Is there a complete gap above band 1 of a square lattice with plane group p4?

An atom in the infinite continuum has H = −∇² + V with

V = −2 (cos x + cos y) − 0.4 [cos(3x + y) + cos(x − 3y)].

Lengths are in units of a/2π and energies of (2πħ/a)²/2m, for a square of side a. Reciprocal vectors G = (h, j) have integer entries, and |G|² = h² + j². Bound Δ = min E₂(k) − max E₁(k), over the whole Brillouin zone of the primitive cell.

Bounds are rounded outwards (lower ones down, upper ones up), and squared distances are rounded up. Percentages and bounds on Δ come from the printed numbers, unless marked “before rounding” or “by slope”.

Term by term, V ≥ v = −(2×2 + 0.4×2) = −4.8. Treated as separate oscillators (uncertified), the wells give Δ ≈ 3.5.

well at (in units of π) | per primitive cell | V | curvatures κ | quanta √(2κ) | lowest level
(0, 0) | 1 | −4.80 | 6.00, 6.00 | 3.46, 3.46 | −1.34
(1, 1) | 1 | 3.20 | 2.00, 2.00 | 2.00, 2.00 | 5.20

Symmetry and time reversal leave 1/4 of the zone, a triangle with corners Γ = (0, 0), M = (1/2, 1/2) and M′ = (1/2, −1/2), where |k|² ≤ 1/2. Plane waves up to a cutoff give upper bounds. On the rest H(k) ≥ d(G) = (|G| − |k|max)² − 4.8. If every d exceeds −0.2, subtracting Σ V|G⟩⟨G|V/(d + 0.2) over them (Schur) gives a lower matrix, whose levels below −0.2 are lower bounds at every k. Where a coarse search puts the edges, the two matrices give:

G² up to | waves | least d | E₁ at M | E₂ at X = (1/2, 0)
2 | 9 | (√4 − 0.707)² − 4.8 ≈ −3.1 | ≤ −1.84, no lower bound | ≤ −0.06, no lower bound
5 | 21 | (√8 − 0.707)² − 4.8 ≈ −0.3 | ≤ −2.14, no lower bound | ≤ −0.40, no lower bound
13 | 45 | (√16 − 0.707)² − 4.8 ≈ 6.0 | [−2.207, −2.196] | [−0.4528, −0.4440]
29 | 97 | (√32 − 0.707)² − 4.8 ≈ 19.7 | [−2.20155, −2.20151] | [−0.44849, −0.44846]

With 97 waves, the symmetry points and corners show that Δ ≤ −0.44 + 2.21 = 1.77:

k | levels for V = 0 | E₁ | E₂
Γ | 0, 1 (×4) | [−2.22, −2.21] | [−0.33, −0.32]
X = (1/2, 0) | 1/4 (×2) | [−2.21, −2.20] | [−0.45, −0.44]
M | 1/2 (×4) | [−2.21, −2.20] | [−0.45, −0.44]

In between, use that H(k) − |k|² is affine in k. Cut the domain into six cells and freeze the lowest state of each centre. Its energy is at least E₁ and convex in k, so the corners prove E₁ ≤ −2.13:

corners | top Ritz value there
Γ, (1/4, 1/4), (1/2, 0) | −2.14, −2.17, −2.13
Γ, (1/2, 0), (1/4, −1/4) | −2.14, −2.13, −2.17
(1/4, −1/4), (1/2, −1/4), M′ | −2.17, −2.18, −2.16
(1/4, −1/4), (1/2, 0), (1/2, −1/4) | −2.17, −2.17, −2.18
(1/4, 1/4), (1/2, 1/4), (1/2, 0) | −2.17, −2.18, −2.17
(1/4, 1/4), M, (1/2, 1/4) | −2.17, −2.16, −2.18

For E₂, cut the domain afresh, and in each cell add to the lower matrix a large multiple of the projector on the centre's lowest state. That has rank one, so the least eigenvalue μ is still at most E₂. For any point c, μ − |k − c|² is concave in k, so its least value at the corners bounds the whole cell. With rounded entries this gives E₂ ≥ −0.54:

corners | μ there | c | squared distance to c | least difference
Γ, (1/4, 1/4), (1/2, 0) | −0.40, −0.42, −0.51 | (0.36, 0) | 0.13, 0.08, 0.02 | −0.53
Γ, (1/2, 0), (1/4, −1/4) | −0.40, −0.52, −0.42 | (0.37, 0) | 0.14, 0.02, 0.08 | −0.54
(1/4, −1/4), (1/2, −1/4), M′ | −0.43, −0.46, −0.48 | (0.43, −0.42) | 0.07, 0.04, 0.02 | −0.50
(1/4, −1/4), (1/2, 0), (1/2, −1/4) | −0.43, −0.46, −0.46 | (0.43, −0.12) | 0.05, 0.02, 0.03 | −0.49
(1/4, 1/4), (1/2, 1/4), (1/2, 0) | −0.43, −0.46, −0.46 | (0.43, 0.12) | 0.05, 0.03, 0.02 | −0.49
(1/4, 1/4), M, (1/2, 1/4) | −0.43, −0.48, −0.46 | (0.43, 0.42) | 0.07, 0.02, 0.04 | −0.50

Conversely, E₁ ≥ −2.20155 at M and E₂ ≤ −0.44846 at X = (1/2, 0), so Δ ≤ 1.75309. The slack is the distance to that, as a share of its size. Now bisect the worst cell repeatedly, each half keeping its parent's bound if that is better. Here the corner values and distances aren't rounded. For comparison, the last column uses only that √(E + 4.8) has slope at most 1 in k, with at least as many cells.

cells | max E₁ ≤ | min E₂ ≥ | Δ ≥ | slack | time | Δ ≥, by slope
1 + 1 | −1.92 | −0.92 | 1.00 | 43% | 12 ms | −2.12
6 + 6 | −2.13 | −0.53 | 1.60 | 8.7% | 94 ms | −0.15
24 + 24 | −2.188 | −0.457 | 1.731 | 1.3% | 0.4 s | 0.80
100 + 100 | −2.2003 | −0.4487 | 1.7516 | 0.085% | 1.5 s | 1.30
400 + 100 | −2.20151 | −0.44863 | 1.75288 | 0.012% | 3.0 s | 1.54

So 1.75288 ≤ Δ ≤ 1.75309, and the gap is complete. Before rounding, the cutoff's uncertainty in the two levels behind the upper bound makes up 29% of this interval. Discarding the cells whose bounds rule them out puts the maximum within 0.057 of M and the minimum within 0.16 of X = (1/2, 0), up to symmetry, so the gap is indirect. The oscillator estimate is about 2.0 times the gap.

The same proof at other depths gives:

V scaled by | max E₁ | min E₂ | Δ
0.25 | [−0.06, −0.05] | [0.34, 0.36] | [0.39, 0.42]
0.5 | [−0.71, −0.70] | [0.21, 0.23] | [0.91, 0.94]
0.75 | [−1.43, −1.42] | [−0.07, −0.05] | [1.35, 1.38]
1 | [−2.20155, −2.20151] | [−0.44863, −0.44846] | [1.75288, 1.75309]